Sums of squares for a spin-½ chain with XIZ, YXY, XX and Z terms

Each site n ∈ ℤ has a spin ½, with Pauli matrices Xₙ, Yₙ, Zₙ, and

H = Σₙ [XₙZₙ₊₂ + 0.5 YₙXₙ₊₁Yₙ₊₂ + 0.25 XₙXₙ₊₁ − 0.75 Zₙ].

Bound the ground-state energy per site, e, by writing H as a constant plus squares.

Bounds are rounded outwards (lower ones down, upper ones up), but values after ≈ are rounded to the nearest. Gaps come from the printed numbers.

Term by term, e ≥ −2.5. Anticommuting terms do better: (0.5Y₁X₂Y₃ + X₃Z₅ − 0.75Z₃)² = 1.8125, which leaves 0.25X₁X₂, so e ≥ −√1.8125 − 0.25 ≥ −1.597.

A square A†A has a nonnegative mean, and a Pauli string's lies in [−1, 1]. Write ≃ for equality once summed over translates.
A = 12 + 3X₃ − 6Z₃ + 2X₂X₃ + 8X₁Z₃ + 4Y₃X₄Y₅ has A†A = 273 − 96X₁ + 12X₂ + 72X₃ − 144Z₃ + 48X₂X₃ + 192X₁Z₃ + 96Y₃X₄Y₅ ≃ 273 − 12X₁ − 144Z₁ + 48X₁X₂ + 192X₁Z₃ + 96Y₁X₂Y₃.
The summand of H is then ≃ (1/192) A†A − 91/64 + (1/16) X₁, so e ≥ −91/64 − 1/16 = −95/64 ≈ −1.4844.

A better choice:
B = 4 + iY₁ + X₃ − 2Z₃ + 2X₁Z₃ + 2X₃Z₅ + Y₁X₂Y₃ + Y₃X₄Y₅ has B†B = 32 − 8X₁ + 8X₃ − 16Z₃ + 4Z₅ + 16X₁Z₃ − 4Z₁Z₃ + 16X₃Z₅ + 8Y₁X₂Y₃ + 4Z₁X₂X₃ + 8Y₃X₄Y₅ + 4Z₃X₄X₅ + 2Y₁X₂X₄Y₅ ≃ 32 − 12Z₁ + 32X₁Z₃ − 4Z₁Z₃ + 16Y₁X₂Y₃ + 8Z₁X₂X₃ + 2Y₁X₂X₄Y₅.
C = 2X₁X₂ + 2iY₁X₂ + 2X₁X₃ + iX₁Y₃ + 2iY₁X₃ − Y₁Y₃ has C†C = 18 − 18Z₁ − 8Z₃ + 16X₂X₃ + 8Z₁Z₃ − 16Z₁X₂X₃ ≃ 18 − 26Z₁ + 16X₁X₂ + 8Z₁Z₃ − 16Z₁X₂X₃.
The summand of H is then ≃ 0.03 B†B + 0.015 C†C − 1.23 + 0.01 X₁X₂ + 0.04 X₁Z₃ + 0.02 Y₁X₂Y₃ − 0.06 Y₁X₂X₄Y₅, so e ≥ −1.23 − 0.01 − 0.04 − 0.02 − 0.06 = −1.36.

Matrix-product states of bond dimension χ give e ≤ −1.097 (χ = 2), −1.168 (χ = 4) and −1.171 (χ = 8 to 32). From its unrounded means, the best has ⟨B†B⟩ = 2.248 and ⟨C†C⟩ = 1.3. With their weights these contribute 0.067 + 0.020 = 0.087 to its excess of about 0.189 over −1.36, and the leftover strings the rest. The best product state found has −1.022, which puts the correlation energy at about 0.149. Gaps to −1.171 below are fractions of that.

A semidefinite program finds the best squares built from all strings, of limited length, in a window of sites, with leftover terms of H bounded by their size:

most factors | most sites spanned | window | strings | e ≥ | gap | time
1 | 1 | 4 | 13 | −1.831 | 443% | 0.01 s
1 | 1 | 12 | 37 | −1.826 | 440% | 0.02 s
2 | 2 | 4 | 40 | −1.394 | 150% | 0.03 s
2 | 2 | 10 | 112 | −1.337 | 111% | 0.3 s
2 | 3 | 6 | 100 | −1.207 | 24% | 0.3 s
3 | 3 | 4 | 112 | −1.392 | 148% | 0.1 s
3 | 3 | 6 | 208 | −1.190 | 13% | 2 s
2 | 3 | 10 | 184 | −1.194 | 15% | 2 s

So −1.190 ≤ e ≤ −1.171. The lower bound comes from the row (3, 3, 6), by a separate certificate that is not printed. The row (2, 3, 6) falls from −1.207 to −1.229 when the squares may not use Xₙ anywhere, −1.225 without Yₙ, −1.219 without XₙXₙ₊₂, −1.216 without XₙYₙ₊₂, −1.215 without XₙYₙ₊₁, −1.213 without ZₙZₙ₊₂, −1.212 without Zₙ and −1.210 without YₙZₙ₊₁. Other strings, which it uses no more than these, were not tested.

uncertified mean | best row's optimum | trial state
XₙZₙ₊₂ | −0.579 | −0.548
YₙXₙ₊₁Yₙ₊₂ | −0.315 | −0.273
XₙXₙ₊₁ | 0.165 | 0.190
Zₙ | 0.658 | 0.712
ZₙZₙ₊₂ | 0.417 | 0.482
ZₙXₙ₊₁Xₙ₊₂ | 0.334 | 0.315
YₙXₙ₊₁Xₙ₊₃Yₙ₊₄ | 0.127 | 0.058